A lower bound worked in full for the phosphine radical cation (PH₃⁺) with P–H1 at 1.7 Å, (3e, 3o)

The model geometry is C3v, with these bond lengths in Å: each P–H 1.41. Angle: H1–P–H2 114°. From there P–H1 is set to 1.7 Å, the pieces moving rigidly. H is the Coulomb Hamiltonian of 3 electrons in the 3 natural orbitals of a ²A′ CASSCF/cc-pVDZ solution, with 7 inner orbitals (5 a′, 2 a″) kept full.

Orbitals (Cs labels; main atomic weights):
1 (a′): σ(P–H1); P 3p 44%, H1 1s 40%
2 (a′): on P; P 3p 86%, P 3s 8%
3 (a′): σ*(P–H1); H1 1s 56%, P 3p 31%

With E_pq = Σ_σ a†_pσ a_qσ, and leaving out the constant energy of the nuclei and inner orbitals, H = Σ h_pq E_pq + ½ Σ (pq|rs)(E_pq E_rs − δ_qr E_ps). The integrals below, rounded to whole millihartrees (mEh), define this finite model, whose lower bounds say nothing about the continuum. Those not related to them by permutation symmetry are zero.
h₁₁ = −1673, h₂₂ = −1370, h₃₃ = −1201, h₁₂ = 15, h₁₃ = −33, h₂₃ = 30
(11|11) = 525, (22|22) = 471, (33|33) = 556, (11|22) = 347, (11|33) = 515, (22|33) = 340
(12|12) = 26, (13|13) = 140, (23|23) = 24
(11|12) = 18, (11|13) = −35, (11|23) = −28, (12|13) = −26, (12|22) = −30, (12|23) = 8, (12|33) = 30, (13|22) = 65, (13|23) = 30, (13|33) = −76, (22|23) = 8, (23|33) = −29

Enclose its lowest doublet energy E by a trial state and a certificate short enough to check.

Energy bounds are rounded outwards (lower ones down, upper ones up), and floors on eigenvalues and the certificate's constant are rounded down. Gaps come from the printed energies.

The determinant Φ with occupations |210⟩ has E₀ = 2h₁₁ + h₂₂ + (11|11) + 2(11|22) − (12|12) = −3523. These orthogonal functions have its spin:
E₃₁²Φ/2, with coupling to Φ (13|13) = 140, lies −2h₁₁ + 2h₃₃ − (11|11) + (33|33) − 2(11|22) + 2(22|33) + (12|12) − (23|23) = 963 above it
E₃₁E₃₂Φ, with coupling to Φ (13|23) = 30, lies −h₁₁ − h₂₂ + 2h₃₃ − (11|11) + (33|33) − 2(11|22) + 2(11|33) + (12|12) − (13|13) = 894 above it
E₂₁E₃₁Φ, with coupling to Φ (12|13) = −26
On Φ and these, H − E₀ has the lower triangle [0; 140, 963; 30, −45, 894; −26, 9, −8, 709]. The coefficients 1, −0.14, −0.04, 0.04 give E ≤ −3523 − 22.8196/1.0228 ≤ −3545.31. Full CI, which is numerically exact, gives E ≤ −3545.781, so the correlation energy E₀ − E is 22.781 mEh.

On 3 electrons, H is a sum over pairs of K = (h + h′)/2 + v, where h and h′ act on the pair's two electrons and v is their repulsion. A doublet has on average 1.5 singlet and 1.5 triplet pairs. Each costs at least K's lowest eigenvalue for its spin (the D condition). The normalized pair 11 has 2×(−1673)/2 + 525 = −1148.0, and 12 has (−1673 − 1370)/2 + 347 ± 26. Here are K's blocks, as rounded lower triangles, each with a floor on its eigenvalues that was proved by exact elimination.
Singlet 11, 12, 13, 22, 23, 33: [−1148.0; 36.1, −1148.5; −72.8, −39.0, −782.0; 26.0, −31.8, 11.3, −899.0; −36.8, 56.5, 67.5, 32.5, −921.5; 140.0, 42.4, −130.8, 24.0, −19.8, −645.0] ≥ −1214.5
Triplet 12, 13, 23: [−1200.5; 13.0, −1062.0; −40.5, 7.5, −969.5] ≥ −1208.8
So E ≥ −1.5×1214.5 − 1.5×1208.8 ≥ −3635.0, a gap of 392% of the correlation energy.

Holes give the Q condition. The full shell has the Fock elements F₁₁ = −1673 + 525 + 2×347 − 26 + 2×515 − 140 = 410, F₂₂ = −1370 + 471 + 2×347 − 26 + 2×340 − 24 = 425, F₃₃ = −1201 + 556 + 2×515 − 140 + 2×340 − 24 = 901, F₁₂ = 33, F₁₃ = −22 and F₂₃ = −21, and the energy tr(h + F) = −2508. Its 3 holes have −F for h and the same repulsion, and form 1.5 singlet and 1.5 triplet pairs.
Singlet 11, 12, 13, 22, 23, 33: [115.0; 2.1, −44.5; −33.9, −43.5, −0.5; 26.0, −65.8, 11.3, 46.0; −36.8, 84.0, 43.5, 26.2, −299.0; 140.0, 42.4, −91.9, 24.0, −26.2, −345.0] ≥ −408.4
Triplet 12, 13, 23: [−96.5; 8.5, −280.5; −68.0, −16.5, −347.0] ≥ −366.6
So E ≥ −2508 − 1.5×408.4 − 1.5×366.6 = −3670.5, a gap of 547%.

Subtracting squares first does better. Let γ_pq = ⟨E_pq⟩ and Γ_pq,rs = Σ_στ ⟨a†_pσ a†_qτ a_sτ a_rσ⟩ = Γ_qp,sr = Γ_rs,pq in a real state, so that ⟨H⟩ = Σ h_pq γ_pq + ½ Σ (pr|qs) Γ_pq,rs. ‖B‖² is ⟨B†B⟩ summed over any spin components, P†_pq = a†_p↑a†_q↓ + a†_q↑a†_p↓ (one term if p = q), and σ_pq = a†_p σ a_q with Pauli's matrices.
s₁ = ‖P†₁₃ − 0.64P†₁₁ − 0.24P†₁₂ − 0.12P†₃₃‖² = 2.5392 − 1.4672γ₁₁ − 0.0576γ₂₂ − 1.0144γ₃₃ − 0.3072γ₁₂ + 1.52γ₁₃ + 0.48γ₂₃ + 0.2048Γ₁₁,₁₁ + 0.0576Γ₁₂,₁₂ + 0.0576Γ₁₂,₂₁ + Γ₁₃,₁₃ + Γ₁₃,₃₁ + 0.0072Γ₃₃,₃₃ + 0.3072Γ₁₁,₁₂ − 1.28Γ₁₁,₁₃ + 0.0768Γ₁₁,₃₃ − 0.48Γ₁₂,₁₃ − 0.48Γ₁₂,₃₁ + 0.0576Γ₁₂,₃₃ − 0.24Γ₁₃,₃₃
s₂ = ‖P†₁₁ + 0.15P†₂₂ + 0.15P†₃₃ − 0.06P†₂₃‖² = 1.0522 − γ₁₁ − 0.0261γ₂₂ − 0.0261γ₃₃ + 0.036γ₂₃ + 0.5Γ₁₁,₁₁ + 0.01125Γ₂₂,₂₂ + 0.0036Γ₂₃,₂₃ + 0.0036Γ₂₃,₃₂ + 0.01125Γ₃₃,₃₃ + 0.15Γ₁₁,₂₂ − 0.12Γ₁₁,₂₃ + 0.15Γ₁₁,₃₃ − 0.018Γ₂₂,₂₃ + 0.0225Γ₂₂,₃₃ − 0.018Γ₂₃,₃₃
s₃ = ‖P†₁₁ + 0.8P†₁₃ + 0.59P†₁₂ + 0.2P†₃₃‖² = 3.0162 − 1.9881γ₁₁ − 0.3481γ₂₂ − 0.68γ₃₃ − 1.18γ₁₂ − 1.92γ₁₃ − 0.944γ₂₃ + 0.5Γ₁₁,₁₁ + 0.3481Γ₁₂,₁₂ + 0.3481Γ₁₂,₂₁ + 0.64Γ₁₃,₁₃ + 0.64Γ₁₃,₃₁ + 0.02Γ₃₃,₃₃ + 1.18Γ₁₁,₁₂ + 1.6Γ₁₁,₁₃ + 0.2Γ₁₁,₃₃ + 0.944Γ₁₂,₁₃ + 0.944Γ₁₂,₃₁ + 0.236Γ₁₂,₃₃ + 0.32Γ₁₃,₃₃
s₄ = ‖σ₁₃ − 0.14σ₃₁ − 0.07σ₂₂ + 0.06σ₂₁‖² = 0.0696γ₁₁ + 0.0147γ₂₂ + 3γ₃₃ − 0.0252γ₁₂ − 0.0072Γ₁₂,₁₂ − 0.0036Γ₁₂,₂₁ − 2.0392Γ₁₃,₁₃ − 1.0196Γ₁₃,₃₁ − 0.0147Γ₂₂,₂₂ − 0.36Γ₁₁,₂₃ + 0.84Γ₁₁,₃₃ + 0.0336Γ₁₂,₁₃ + 0.0252Γ₁₂,₂₂ + 0.2408Γ₁₂,₂₃ + 0.0168Γ₁₂,₃₁ + 0.1204Γ₁₂,₃₂

In ⟨H⟩ − 161.9s₁ − 155.8s₂ − 36.1s₃ − 61.1s₄, these coefficients change:
constant: −2.5392×161.9 − 1.0522×155.8 − 3.0162×36.1 ≥ −683.92
γ₁₁: −1673 + 1.4672×161.9 + 155.8 + 1.9881×36.1 − 0.0696×61.1 ≈ −1212.14
γ₂₂: −1370 + 0.0576×161.9 + 0.0261×155.8 + 0.3481×36.1 − 0.0147×61.1 ≈ −1344.94
γ₃₃: −1201 + 1.0144×161.9 + 0.0261×155.8 + 0.68×36.1 − 3×61.1 ≈ −1191.45
γ₁₂: 30 + 0.3072×161.9 + 1.18×36.1 + 0.0252×61.1 ≈ 123.87
γ₁₃: −66 − 1.52×161.9 + 1.92×36.1 ≈ −242.78
γ₂₃: 60 − 0.48×161.9 − 0.036×155.8 + 0.944×36.1 ≈ 10.76
Γ₁₁,₁₁: 262.5 − 0.2048×161.9 − 0.5×155.8 − 0.5×36.1 ≈ 133.39
Γ₁₂,₁₂: 347 − 0.0576×161.9 − 0.3481×36.1 + 0.0072×61.1 ≈ 325.55
Γ₁₂,₂₁: 26 − 0.0576×161.9 − 0.3481×36.1 + 0.0036×61.1 ≈ 4.33
Γ₁₃,₁₃: 515 − 161.9 − 0.64×36.1 + 2.0392×61.1 ≈ 454.59
Γ₁₃,₃₁: 140 − 161.9 − 0.64×36.1 + 1.0196×61.1 ≈ 17.29
Γ₂₂,₂₂: 235.5 − 0.01125×155.8 + 0.0147×61.1 ≈ 234.65
Γ₂₃,₂₃: 340 − 0.0036×155.8 ≈ 339.44
Γ₂₃,₃₂: 24 − 0.0036×155.8 ≈ 23.44
Γ₃₃,₃₃: 278 − 0.0072×161.9 − 0.01125×155.8 − 0.02×36.1 ≈ 274.36
Γ₁₁,₁₂: 36 − 0.3072×161.9 − 1.18×36.1 ≈ −56.33
Γ₁₁,₁₃: −70 + 1.28×161.9 − 1.6×36.1 ≈ 79.47
Γ₁₁,₂₂: 26 − 0.15×155.8 = 2.63
Γ₁₁,₂₃: −52 + 0.12×155.8 + 0.36×61.1 ≈ −11.31
Γ₁₁,₃₃: 140 − 0.0768×161.9 − 0.15×155.8 − 0.2×36.1 − 0.84×61.1 ≈ 45.65
Γ₁₂,₁₃: −56 + 0.48×161.9 − 0.944×36.1 − 0.0336×61.1 ≈ −14.42
Γ₁₂,₂₂: −60 − 0.0252×61.1 ≈ −61.54
Γ₁₂,₂₃: 16 − 0.2408×61.1 ≈ 1.29
Γ₁₂,₃₁: −52 + 0.48×161.9 − 0.944×36.1 − 0.0168×61.1 ≈ −9.39
Γ₁₂,₃₂: 130 − 0.1204×61.1 ≈ 122.64
Γ₁₂,₃₃: 60 − 0.0576×161.9 − 0.236×36.1 ≈ 42.15
Γ₁₃,₃₃: −152 + 0.24×161.9 − 0.32×36.1 ≈ −124.7
Γ₂₂,₂₃: 16 + 0.018×155.8 ≈ 18.8
Γ₂₂,₃₃: 24 − 0.0225×155.8 ≈ 20.49
Γ₂₃,₃₃: −58 + 0.018×155.8 ≈ −55.2
Sharing each, unrounded, among its equal moments gives new integrals, and a new K.
Singlet 11, 12, 13, 22, 23, 33: [−945.36; 3.96, −948.67; −29.64, −9.22, −729.91; 2.63, 0.28, 11.31, −875.65; −8.00, 1.27, 90.97, 17.10, −905.32; 45.65, 29.81, −174.01, 20.49, −35.23, −642.74] ≥ −952.40
Triplet 12, 13, 23: [−957.32; 0.18, −764.50; 0.02, 30.97, −952.20] ≥ −957.33
So E ≥ −683.92 − 1.5×952.40 − 1.5×957.33 ≥ −3548.52, a gap of 12%, and with the short trial state −3548.52 ≤ E ≤ −3545.31.

What each square buys, with the weights optimized afresh each time:
square | E ≥ with those up to it | E ≥ with all but it
s₁ | −3599.9 | −3632.3
s₂ | −3580.3 | −3598.9
s₃ | −3559.5 | −3575.8
s₄ | −3548.5 | −3559.5

A semidefinite program over all squares of aa, a†a† and a†a (DQG) certifies −3546.159 (a gap of 1.7%, in 0.01 s). Adding T1 and T2′, the sums of two squares of cubic operators whose three-electron terms cancel, gives −3545.782 (exact but for rounding).